Proving the ground-state spin of a six-site cluster with six bonds as the repulsion varies

The six sites have one orbital each, and the six bonds are 1–2–3–4, 1–6, 2–4 and 2–5. The Hamiltonian is H = −t Σ hᵢⱼ + U Σ nᵢ↑nᵢ↓, where hᵢⱼ = Σσ (c†ᵢσ cⱼσ + h.c.) hops along a bond. Here t = 1, so energies are in units of t.

E(S) is the finite model's lowest energy with eight electrons and total spin S. Which spin is lowest at each point of 0.25 ≤ U ≤ 8?

Lower bounds are rounded down, intervals where the spin is proved are rounded inwards, and those that contain a crossing outwards. Percentages come from the printed intervals.

The one-electron levels are −2.380, −1, −0.291, 0.751, 1 and 1.920, so eight free electrons close a shell below a gap of 0.249. Values on a grid prove nothing in between, but each E is a minimum of functions linear in U, and so is concave. It therefore lies above the chord through any two lower bounds, between their points, and below the straight line ⟨H(U)⟩ of any one trial state, whose slope is that state's number of doubly occupied sites. The lower bounds below come from verified Cholesky factorizations (the numbers of multiplets are 105 for S = 0 and 105 for S = 1; 0.3 s in all), and the lines from the lowest state at each point, rounded upwards.

U | E(0) ≥ | line above E(0) | E(1) ≥ | line above E(1) | other spins ≥
0.25 | −5.1207 | −5.8336 + 2.8521U | −4.9691 | −5.588 + 2.4761U | −2.8799
1 | −3.1137 | −5.5179 + 2.4044U | −3.1422 | −5.5385 + 2.3965U | −1.3799
2 | −0.7691 | −5.3514 + 2.2912U | −0.7946 | −5.3976 + 2.3016U | 0.6201
3 | 1.4797 | −5.1538 + 2.2112U | 1.4673 | −5.2096 + 2.2257U | 2.6201
3.5 | 2.5775 | −5.0558 + 2.181U | 2.5723 | −5.1104 + 2.1951U | 3.6201
4 | 3.6615 | −4.9621 + 2.156U | 3.6632 | −5.0126 + 2.169U | 4.6201
4.4 | 4.5204 | −4.8911 + 2.1391U | 4.5271 | −4.9368 + 2.151U | 5.4201
5 | 5.7972 | −4.7919 + 2.1179U | 5.8105 | −4.8291 + 2.128U | 6.6201
6 | 7.9010 | −4.6461 + 2.0913U | 7.9229 | −4.6678 + 2.0985U | 8.6201
8 | 12.0471 | −4.4192 + 2.0583U | 12.0791 | −4.4134 + 2.0616U | 12.6201

The lines above E(0) from U = 6 and 8 meet at U ≈ 6.87576, at a height of 9.7332. The nearest rival chord, under E(1), is at 9.7428 there and clears both ends too, so S = 0 on that whole interval. Between U = 0.25 and 1, the chord under E(1) minus the line −5.8336 + 2.8521U above E(0) goes from 0.151475 to −0.1607, which gives S = 0 from 0.25 up to 0.61. Between U = 3.5 and 4, the chord under E(0) minus the line −5.1104 + 2.1951U above E(1) goes from 0.00505 to −0.0085, which gives S = 1 from 3.5 up to 3.68. The points were chosen one at a time, each near the middle of a long stretch that was still open. Using every interval's chords and the lines from its two ends, they decide this much:

point added | proved | share of the range left open
0.25 and 8 | S = 0 on (0.25, 0.48) and (7.78, 8) | 94%
4 | S = 0 on (0.25, 0.52), (4, 4.02) and (7.31, 8) | 87%
2 | S = 0 on (0.25, 0.57), (3.99, 4.02) and (7.31, 8); S = 1 on (1.87, 2.29) | 81%
6 | S = 0 on (0.25, 0.57), (3.99, 4.04) and (5.46, 8); S = 1 on (1.87, 2.29) | 57%
3 | S = 0 on (0.25, 0.57), (3.97, 4.04) and (5.46, 8); S = 1 on (1.87, 3.27) | 44%
5 | S = 0 on (0.25, 0.57), (3.97, 4.14) and (4.57, 8); S = 1 on (1.87, 3.27) | 31%
1 | S = 0 on (0.25, 0.61), (3.97, 4.14) and (4.57, 8); S = 1 on (0.9, 3.27) | 18%
3.5 | S = 0 on (0.25, 0.61), (3.95, 4.14) and (4.57, 8); S = 1 on (0.9, 3.68) | 13%
4.4 | S = 0 on (0.25, 0.61) and (3.95, 8); S = 1 on (0.9, 3.68) | 7.2%

The singlet and the triplet cross somewhere in 0.61 ≤ U ≤ 0.90. At U = 1 their lines' slopes are 2.4044 and 2.3965, so raising U favours the triplet. The triplet and the singlet cross somewhere in 3.68 ≤ U ≤ 3.95. At U = 4 their lines' slopes are 2.169 and 2.156, so raising U favours the singlet.